Density-matrix bounds for HBeCH₃ as the Be–C bond stretches, (4e, 6o)

The model geometry is C3v, with these bond lengths in Å: Be–C 1.68; Be–H1 1.34; C–H2, C–H3, C–H4 1.10. Angles: C–Be–H1 180°, H2–C–Be 112°. From there Be–C is set to r = 1.4, 1.68, 2, 2.4, 2.9, 3.4 and 4.2 Å, the pieces moving rigidly. At each point H is the Coulomb Hamiltonian of 4 electrons in the 6 natural orbitals of a ¹A′ CASSCF/cc-pVDZ solution, with 5 inner orbitals (4 a′, 1 a″) kept full. This finite model is defined by its integrals in double precision, and its lower bounds say nothing about the continuum.

Orbitals at 1.68 Å (Cs labels; main atomic weights; outer means beyond the valence shells):
1 (a′): σ(Be–C); C 2p 56%, Be 2s 20%
2 (a′): σ(Be–H1); H1 1s 70%, Be 2s 18%
3 (a′): σ*(Be–C, Be–H1); Be 2s 56%, H1 1s 24%
4 (a′): σ*(Be–C, Be–H1); Be 2p 77%, non-valence 11%
5 (a′), 6 (a″): partly outer

E(r) is H's lowest singlet eigenvalue, in millihartree (mEh) from −54.822 hartree. The correlation energy will mean its depth below the restricted Hartree–Fock solution of H that is reached from Φ, the closed-shell determinant of these orbitals with most weight in that state. How do the lower bounds hold up along this path, and do MP2 or coupled cluster fall below them?

Energy bounds are rounded outwards (lower ones down, upper ones up), and MP2, CCSD and CCSD(T) energies towards E. The bounds' gaps, and the percentages that follow, come from the printed numbers, and are rounded up where marked ≤.

⟨H⟩ is linear in the one- and two-electron density matrices (the moments), so its minimum under conditions that every state obeys is a lower bound, here certified in interval arithmetic. The minimizing moments are called the optimum. With annihilators a, occupations n = a†a and their total N, ⟨B†B⟩ ≥ 0 for any linear combination B of monomials aa (D), a†a† (Q) or a†a (G). For aaa (T1) or a†aa (T2), the three-electron terms cancel in ⟨B†B + BB†⟩ ≥ 0. The moments are spin-invariant, and obey the sum rules ⟨X(N − 4)⟩ = ⟨XS_z⟩ = 0 for X = 1 or a†a.

Full CI gives the trial state Ψ (¹A′), which is numerically exact, so the gaps below are the lower bounds' own slack.
r | natural occupations | weight of Φ | correlation energy | E ≤
1.4 Å | 1.99 1.97 0.02 0.01 0.01 0.01 | 0.98 | 33.9 | 8.630
1.68 Å | 1.99 1.97 0.02 0.01 0.01 0.01 | 0.98 | 36.9 | −37.063
2 Å | 1.97 1.96 0.03 0.01 0.01 0.01 | 0.97 | 42.3 | −21.953
2.4 Å | 1.97 1.93 0.08 0.01 0.01 0.01 | 0.95 | 52.0 | 17.781
2.9 Å | 1.97 1.80 0.20 0.02 0.01 0.01 | 0.89 | 70.8 | 60.083
3.4 Å | 1.97 1.60 0.40 0.02 0.01 0.01 | 0.79 | 98.2 | 84.835
4.2 Å | 1.97 1.28 0.73 0.02 0.01 0.01 | 0.63 | 148 | 98.331

Lower bounds, with each gap as a share of the correlation energy:
r | DQ | DQG | DQG+T1 | DQG+T1+T2
1.4 Å | 1.80 (20%) | 8.531 (0.29%) | 8.611 (0.056%) | 8.629 (≤ 0.0030%)
1.68 Å | −47.43 (28%) | −37.226 (0.44%) | −37.093 (0.081%) | −37.064 (≤ 0.0028%)
2 Å | −36.03 (33%) | −22.207 (0.60%) | −22.009 (0.13%) | −21.954 (≤ 0.0024%)
2.4 Å | 3.14 (28%) | 17.389 (0.75%) | 17.686 (0.18%) | 17.780 (≤ 0.0020%)
2.9 Å | 46.37 (19%) | 59.513 (0.81%) | 59.951 (0.19%) | 60.082 (≤ 0.0015%)
3.4 Å | 71.24 (14%) | 84.168 (0.68%) | 84.673 (0.16%) | 84.834 (≤ 0.0011%)
4.2 Å | 84.29 (9.5%) | 97.722 (0.41%) | 98.131 (0.14%) | 98.330 (≤ 0.00068%)
mean seconds | 0.06 | 0.1 | 0.2 | 1

Next is the DQG optimum, uncertified. An eigenvalue is the least value of a condition's mean square over B with coefficients of norm 1 (– if above −10⁻⁵).
r | DQG gap | largest difference from Ψ's occupations | T1 eigenvalue | T2 eigenvalue | gap closed by T1
1.4 Å | 0.099 | 0.0002 | −0.00018 | −0.00051 | 81%
1.68 Å | 0.163 | 0.0003 | −0.00035 | −0.00086 | 82%
2 Å | 0.254 | 0.0006 | −0.00064 | −0.0015 | 78%
2.4 Å | 0.392 | 0.0011 | −0.0011 | −0.0024 | 76%
2.9 Å | 0.570 | 0.0017 | −0.0016 | −0.0035 | 77%
3.4 Å | 0.667 | 0.0010 | −0.0016 | −0.0045 | 76%
4.2 Å | 0.609 | 0.0022 | −0.0013 | −0.0056 | 67%

At 1.68 Å, Ψ has the leading weights |220000⟩ 0.977, |202000⟩ 0.0049, |200020⟩ 0.0041 (digits are occupations of that point's natural orbitals, in order). The DQG optimum violates T2, for example on orbitals 3, 4 [σ*(Be–C, Be–H1)]. For B = a†₃↓a₄↑a₃↑ (braces are anticommutators), {B†, B} = n₃↑(1−n₃↓)n₄↑ + (1−n₃↑)n₃↓(1−n₄↑) = n₃↓ − n₃↑n₃↓ + n₃↑n₄↑ − n₃↓n₄↑ has the mean 0.00003 in Ψ, but −0.00014 in that optimum. Alone, this inequality gives E ≥ −37.209, closing 10% of the gap.

That optimum also violates T1, for example on orbitals 1 [σ(Be–C)], 2 [σ(Be–H1)] and 3, 4 [σ*(Be–C, Be–H1)]. Take B₁ = a₄↓a₂↑a₁↑ and B₂ = a₃↓a₂↑a₁↑.
rounded mean of | Ψ | DQG
{B₁†, B₁} = n₁↑n₂↑n₄↓ + (1−n₁↑)(1−n₂↑)(1−n₄↓) = 1 − n₁↑ − n₂↑ − n₄↓ + n₁↑n₂↑ + n₁↑n₄↓ + n₂↑n₄↓ | 0.000064 | 0.000790
{B₂†, B₂} = n₁↑n₂↑n₃↓ + (1−n₁↑)(1−n₂↑)(1−n₃↓) | 0.000057 | 0.000227
{B₁†, B₂} = [n₁↑n₂↑ − (1−n₁↑)(1−n₂↑)]a†₄↓a₃↓ = −(1 − n₁↑ − n₂↑)a†₄↓a₃↓ | −0.000029 | −0.000466
In the last column the cross term's size exceeds the Cauchy–Schwarz limit √(0.000790×0.000227) = 0.000423. For B = B₁ + 2B₂, ⟨B†B + BB†⟩ = 0.000790 + 4×0.000227 − 4×0.000466 = −0.000166, against 0.000176 in Ψ. Alone, this 2×2 block gives E ≥ −37.224, closing 1.2% of the gap.

At 3.4 Å, where the DQG gap is largest in mEh, Ψ has the leading weights |220000⟩ 0.786, |202000⟩ 0.197, |020200⟩ 0.0048. The DQG optimum violates T2, for example on orbitals 1 [σ(Be–H1)], 2 [σ(Be–C)], 3 [σ*(Be–C)] and 4 [σ*(Be–H1)]. Take B₁ = a†₄↓a₃↑a₁↑ and B₂ = a†₁↓a₂↑a₁↑.
rounded mean of | Ψ | DQG
{B₁†, B₁} = n₁↑n₃↑(1−n₄↓) + (1−n₁↑)(1−n₃↑)n₄↓ = n₄↓ + n₁↑n₃↑ − n₁↑n₄↓ − n₃↑n₄↓ | 0.2018 | 0.2008
{B₂†, B₂} = n₁↑(1−n₁↓)n₂↑ + (1−n₁↑)n₁↓(1−n₂↑) | 0.0003 | −0.0001
{B₁†, B₂} = [n₁↑ + (1−n₁↑)]a†₁↓a†₃↑a₄↓a₂↑ = a†₁↓a†₃↑a₄↓a₂↑ | −0.0049 | −0.0102
The last column's −0.0001 for B₂ is already impossible, and the cross term makes it worse. For B = B₁ + 12B₂, ⟨B†B + BB†⟩ = 0.2008 − 144×0.0001 − 24×0.0102 = −0.0584, against 0.1274 in Ψ. Alone, this 2×2 block gives E ≥ 84.248, closing 12% of the gap.

That optimum also violates T1, for example on orbitals 1 [σ(Be–H1)], 2 [σ(Be–C)], 3 [σ*(Be–C)] and 4 [σ*(Be–H1)]. Take B₁ = a₄↑a₂↓a₂↑ and B₂ = a₃↓a₂↑a₁↑.
rounded mean of | Ψ | DQG
{B₁†, B₁} = n₂↑n₂↓n₄↑ + (1−n₂↑)(1−n₂↓)(1−n₄↑) = 1 − n₂↑ − n₂↓ − n₄↑ + n₂↑n₂↓ + n₂↑n₄↑ + n₂↓n₄↑ | 0.20401 | 0.20451
{B₂†, B₂} = n₁↑n₂↑n₃↓ + (1−n₁↑)(1−n₂↑)(1−n₃↓) | 0.00026 | 0.00026
{B₁†, B₂} = −[n₂↑ + (1−n₂↑)]a†₂↓a†₄↑a₃↓a₁↑ = −a†₂↓a†₄↑a₃↓a₁↑ | 0.00491 | 0.01021
In the last column the cross term's size exceeds the Cauchy–Schwarz limit √(0.20451×0.00026) = 0.00729. For B = B₁ − 14B₂, ⟨B†B + BB†⟩ = 0.20451 + 196×0.00026 − 28×0.01021 = −0.03041, against 0.11749 in Ψ. Alone, this 2×2 block gives E ≥ 84.176, closing 1.2% of the gap.

At 4.2 Å, Ψ has the leading weights |220000⟩ 0.627, |202000⟩ 0.356, |020200⟩ 0.0038. The DQG optimum violates T1, for example on orbitals 1 [σ(Be–H1)], 2 [σ(Be–C)], 3 [σ*(Be–C)] and 4 [σ*(Be–H1)]. Take B₁ = a₄↑a₂↓a₂↑, B₂ = a₃↑a₂↑a₁↓ and B₃ = a₃↓a₂↑a₁↑.
rounded mean of | Ψ | DQG
{B₁†, B₁} = n₂↑n₂↓n₄↑ + (1−n₂↑)(1−n₂↓)(1−n₄↑) = 1 − n₂↑ − n₂↓ − n₄↑ + n₂↑n₂↓ + n₂↑n₄↑ + n₂↓n₄↑ | 0.36357 | 0.36355
{B₂†, B₂} = n₁↓n₂↑n₃↑ + (1−n₁↓)(1−n₂↑)(1−n₃↑) | 0.00081 | 0.00076
{B₃†, B₃} = n₁↑n₂↑n₃↓ + (1−n₁↑)(1−n₂↑)(1−n₃↓) | 0.00029 | 0.00042
{B₁†, B₂} = −[n₂↑ + (1−n₂↑)]a†₂↓a†₄↑a₃↑a₁↓ = −a†₂↓a†₄↑a₃↑a₁↓ | 0.01012 | 0.01638
{B₁†, B₃} = −[n₂↑ + (1−n₂↑)]a†₂↓a†₄↑a₃↓a₁↑ = −a†₂↓a†₄↑a₃↓a₁↑ | −0.00593 | −0.01247
{B₂†, B₃} = [n₂↑ + (1−n₂↑)]a†₁↓a†₃↑a₃↓a₁↑ = a†₁↓a†₃↑a₃↓a₁↑ | −0.00041 | −0.00017
For B = B₁ − 10B₂ + 10B₃, the last column gives ⟨B†B + BB†⟩ = 0.36355 + 100×0.00076 + 100×0.00042 − 20×0.01638 − 20×0.01247 + 200×0.00017 = −0.06145, against 0.23457 in Ψ. Alone, this 3×3 block gives E ≥ 97.732, closing 1.6% of the gap.

MP2, CCSD (iterated from the CISD amplitudes) and CCSD(T) are floating-point values for the same H, on the restricted Hartree–Fock solution that Φ relaxes to. A value below a lower bound is marked with the first rung that shows it. Unmarked values lie above E.
r | HOMO–LUMO gap (hartree) | MP2 | CCSD | CCSD(T)
1.4 Å | 1.01 | 18.9 | 8.646 | 8.634
1.68 Å | 0.97 | −25.4 | −37.043 | −37.057
2 Å | 0.83 | −7.6 | −21.916 | −21.940
2.4 Å | 0.61 | 37.7 | 17.864 | 17.809
2.9 Å | 0.43 | 91.4 | 60.30 | 60.148
3.4 Å | 0.32 | 132.1 | 85.29 | 84.919
4.2 Å | 0.21 | 165.9 | 99.19 | 98.242 < DQG+T1+T2
CCSD(T) is below this H's exact energy at 4.2 Å, by at least 98.330 − 98.242 = 0.088 mEh (0.059% of the correlation energy).

One point's lower bound and another's upper bound enclose E(4.2 Å) − E(1.68 Å), which the trial energies put at 135.394.
conditions | at least | at most | width over that
DQG | 97.722 − (−37.063) = 134.785 | 98.331 − (−37.226) = 135.557 | 0.57%
DQG+T1 | 98.131 − (−37.063) = 135.194 | 98.331 − (−37.093) = 135.424 | 0.17%
DQG+T1+T2 | 98.330 − (−37.063) = 135.393 | 98.331 − (−37.064) = 135.395 | 0.0015%
DQ proves that 1.68 Å is the lowest of these points in this orbital space.